Which solvable potential comes closest to the Hellmann pseudopotential?

In the continuum in three dimensions, H = −½∇² + V(r) in atomic units, with V(r) = −1/r + 2e^(−0.5r)/r. With n radial nodes, bound the levels (n = 0, ℓ = 1), (n = 1, ℓ = 0), (n = 0, ℓ = 2) and (n = 1, ℓ = 1) by pointwise comparison with solvable potentials. Errors, in brackets, are relative to the binding energy.

Bounds are rounded outwards (lower ones down, upper ones up). Errors and the gap come from the printed numbers.

Let U be V plus the centrifugal term. If U − W ≥ c everywhere, min–max puts each level above c plus W's level, and U − W ≤ c puts it below. Each c is proved in interval arithmetic, for rounded parameters. Only some of the forms tried are listed. On each side the last is the best, leaving aside any that barely improves on a simpler one. Errors are measured from the middle of the node count's interval.

For n = 0, ℓ = 1, U = −1/r + 2e^(−0.5r)/r + 1/r², and a validated node count gives −0.081899 < E < −0.081898.
- The Coulomb form, W = ½[s(s − 1)/r² − b/r], has the level ½[−b²/(2n + 2s)²]. With s = 2 and b = 1.28: W = 1/r² − 0.64/r and U − W ≥ −0.04355, tightest at r ≈ 6.3. Adding ½[−(1.28/4)²] ≈ −0.05120 gives E ≥ −0.0948 (16%).
- The Pöschl–Teller form, W = ½[α²s(s − 1)/sinh²(αr) − α²b(b + 1) sech²(αr)], has the level ½[−α²(b − s − 2n)²] if b > s + 2n. With α = 0.13, s = 2 and b = 3.91: W = 0.0169/sinh²(0.13r) − 0.162223945 sech²(0.13r) and U − W ≥ −0.05304, tightest at r ≈ 4.7 and 11. Adding ½[−(0.13·1.91)²] ≈ −0.03083 gives E ≥ −0.0839 (2.4%).
- From below, the search found no gain from moving s away from 2 in the Coulomb form.
- The pseudoharmonic form, W = ½[s(s − 1)/r² + b²r²], has the level ½[b(4n + 2s + 1)]. With s = 2.24 and b = 0.0389: W = 1.3888/r² + 0.000756605r² and U − W ≤ −0.17433, tightest at r ≈ 0.92 and 8.5. Adding ½[0.0389·5.48] ≈ 0.10659 gives E ≤ −0.0677 (17%).
- Pöschl–Teller, with α = 0.099, s = 2.27 and b = 6.18: W = 0.01412765145/sinh²(0.099r) − 0.2174469462 sech²(0.099r) and U − W ≤ 0.00035, tightest at r ≈ 7.3 and ∞. Adding ½[−(0.099·3.91)²] ≈ −0.07492 gives E ≤ −0.0745 (9.0%).
- Kratzer, with s = 3.18 and b = 2.84: W = 3.4662/r² − 1.42/r and U − W ≤ 0.018706, tightest at r ≈ 9.5. Adding ½[−(2.84/6.36)²] ≈ −0.099699 gives E ≤ −0.08099 (1.1%).
The gap is 3.6%. This is how far the two best curves lie from U:
r | 3.2 | 5.1 | 7.8 | 11 | 16
probability inside r | 2% | 15% | 50% | 83% | 98%
Pöschl–Teller, below | 0.00927 | 0.00034 | 0.00135 | 0.00003 | 0.00322
Kratzer, above | 0.00211 | 0.00055 | 0.00021 | 0.00016 | 0.00205

For n = 1, ℓ = 0, U = −1/r + 2e^(−0.5r)/r, and a validated node count gives −0.05562 < E < −0.05561.
- Pöschl–Teller, with α = 0.12, s = 1 and b = 4.33: W = −0.16616808 sech²(0.12r) and U − W ≥ −0.0498, tightest at r ≈ 4.4 and 13. Adding ½[−(0.12·1.33)²] ≈ −0.01274 gives E ≥ −0.0626 (13%).
- The Morse form, W = ½[α²b²(e^(−2α(r − s)) − 2e^(−α(r − s)))], has the level ½[−α²(b − n − ½)²] if b > n + ½, on the whole line, which only lowers it. With α = 0.27, s = 3.79 and b = 1.97: W = 0.141458805[e^(−0.54(r − 3.79)) − 2e^(−0.27(r − 3.79))] and U − W ≥ −0.05414, tightest at r ≈ 2.5 and 13. Adding ½[−(0.27·0.47)²] ≈ −0.00805 gives E ≥ −0.0622 (12%).
- Pseudoharmonic, with s = 1.46 and b = 0.0162: W = 0.3358/r² + 0.00013122r² and U − W ≤ −0.09734, tightest at r ≈ 0.75 and 16. Adding ½[0.0162·7.92] ≈ 0.06415 gives E ≤ −0.0331 (40%).
- Pöschl–Teller, with α = 0.068, s = 1.5 and b = 7.71: W = 0.001734/sinh²(0.068r) − 0.1552602792 sech²(0.068r) and U − W ≤ 0.00018, tightest at r ≈ 0.87, 11 and ∞. Adding ½[−(0.068·4.21)²] ≈ −0.040978 gives E ≤ −0.0407 (27%).
- Kratzer, with s = 2.61 and b = 2.56: W = 2.10105/r² − 1.28/r and U − W ≤ 0.00942, tightest at r ≈ 14. Adding ½[−(2.56/7.22)²] ≈ −0.06286 gives E ≤ −0.0534 (4.0%).

For n = 0, ℓ = 2, U = −1/r + 2e^(−0.5r)/r + 3/r², and a validated node count gives −0.050490 < E < −0.050489.
- Coulomb, with s = 3 and b = 1.83: W = 3/r² − 0.915/r and U − W ≥ −0.00716, tightest at r ≈ 9.9. Adding ½[−(1.83/6)²] ≈ −0.04651 gives E ≥ −0.0537 (6.4%).
- Morse, with α = 0.22, s = 7.78 and b = 1.17: W = 0.03312738[e^(−0.44(r − 7.78)) − 2e^(−0.22(r − 7.78))] and U − W ≥ −0.04132, tightest at r ≈ 6.3 and 14. Adding ½[−(0.22·0.67)²] ≈ −0.01086 gives E ≥ −0.0522 (3.4%).
- Pöschl–Teller, with α = 0.1, s = 2.53 and b = 4.18: W = 0.0193545/sinh²(0.1r) − 0.108262 sech²(0.1r) and U − W ≥ −0.03797, tightest at r ≈ 6.8 and 15. Adding ½[−(0.1·1.65)²] ≈ −0.01361 gives E ≥ −0.0516 (2.2%).
- Pseudoharmonic, with s = 3.14 and b = 0.0222: W = 3.3598/r² + 0.00024642r² and U − W ≤ −0.12043, tightest at r ≈ 13. Adding ½[0.0222·7.28] ≈ 0.08081 gives E ≤ −0.0396 (22%).
- Pöschl–Teller, with α = 0.071, s = 3.15 and b = 7.34: W = 0.01707008625/sinh²(0.071r) − 0.1542939198 sech²(0.071r) and U − W ≤ 0.00015, tightest at r ≈ 11 and ∞. Adding ½[−(0.071·4.19)²] ≈ −0.04425 gives E ≤ −0.0441 (13%).
- Kratzer, with s = 3.79 and b = 2.71: W = 5.28705/r² − 1.355/r and U − W ≤ 0.01413, tightest at r ≈ 12. Adding ½[−(2.71/7.58)²] ≈ −0.063910 gives E ≤ −0.04978 (1.4%).

For n = 1, ℓ = 1, U = −1/r + 2e^(−0.5r)/r + 1/r², and a validated node count gives −0.04197 < E < −0.04196.
- Coulomb, with s = 2 and b = 1.83: W = 1/r² − 0.915/r and U − W ≥ −0.00716, tightest at r ≈ 9.9. Adding ½[−(1.83/6)²] ≈ −0.04651 gives E ≥ −0.0537 (28%).
- Morse, with α = 0.21, s = 5.45 and b = 2.04: W = 0.09176328[e^(−0.42(r − 5.45)) − 2e^(−0.21(r − 5.45))] and U − W ≥ −0.03984, tightest at r ≈ 4.1 and 17. Adding ½[−(0.21·0.54)²] ≈ −0.00643 gives E ≥ −0.0463 (10%).
- Pöschl–Teller, with α = 0.1, s = 1.86 and b = 5.05: W = 0.007998/sinh²(0.1r) − 0.1527625 sech²(0.1r) and U − W ≥ −0.03757, tightest at r ≈ 4.4 and 18. Adding ½[−(0.1·1.19)²] ≈ −0.00708 gives E ≥ −0.0447 (6.5%).
- Pseudoharmonic, with s = 2.2 and b = 0.00956: W = 1.32/r² + 0.0000456968r² and U − W ≤ −0.06813, tightest at r ≈ 0.71 and 22. Adding ½[0.00956·9.4] ≈ 0.044932 gives E ≤ −0.0231 (45%).
- Pöschl–Teller, with α = 0.051, s = 2.22 and b = 8.91: W = 0.0035222742/sinh²(0.051r) − 0.11483167905 sech²(0.051r) and U − W ≤ 0.00012, tightest at r ≈ 15 and ∞. Adding ½[−(0.051·4.69)²] ≈ −0.02861 gives E ≤ −0.0284 (32%).
- Kratzer, with s = 3.01 and b = 2.5: W = 3.02505/r² − 1.25/r and U − W ≤ 0.00776, tightest at r ≈ 16. Adding ½[−(2.5/8.02)²] ≈ −0.04858 gives E ≤ −0.0408 (2.8%).

By these comparisons, the step from (n = 0, ℓ = 1) up to (n = 1, ℓ = 0) is between 0.018 and 0.031, which proves their order.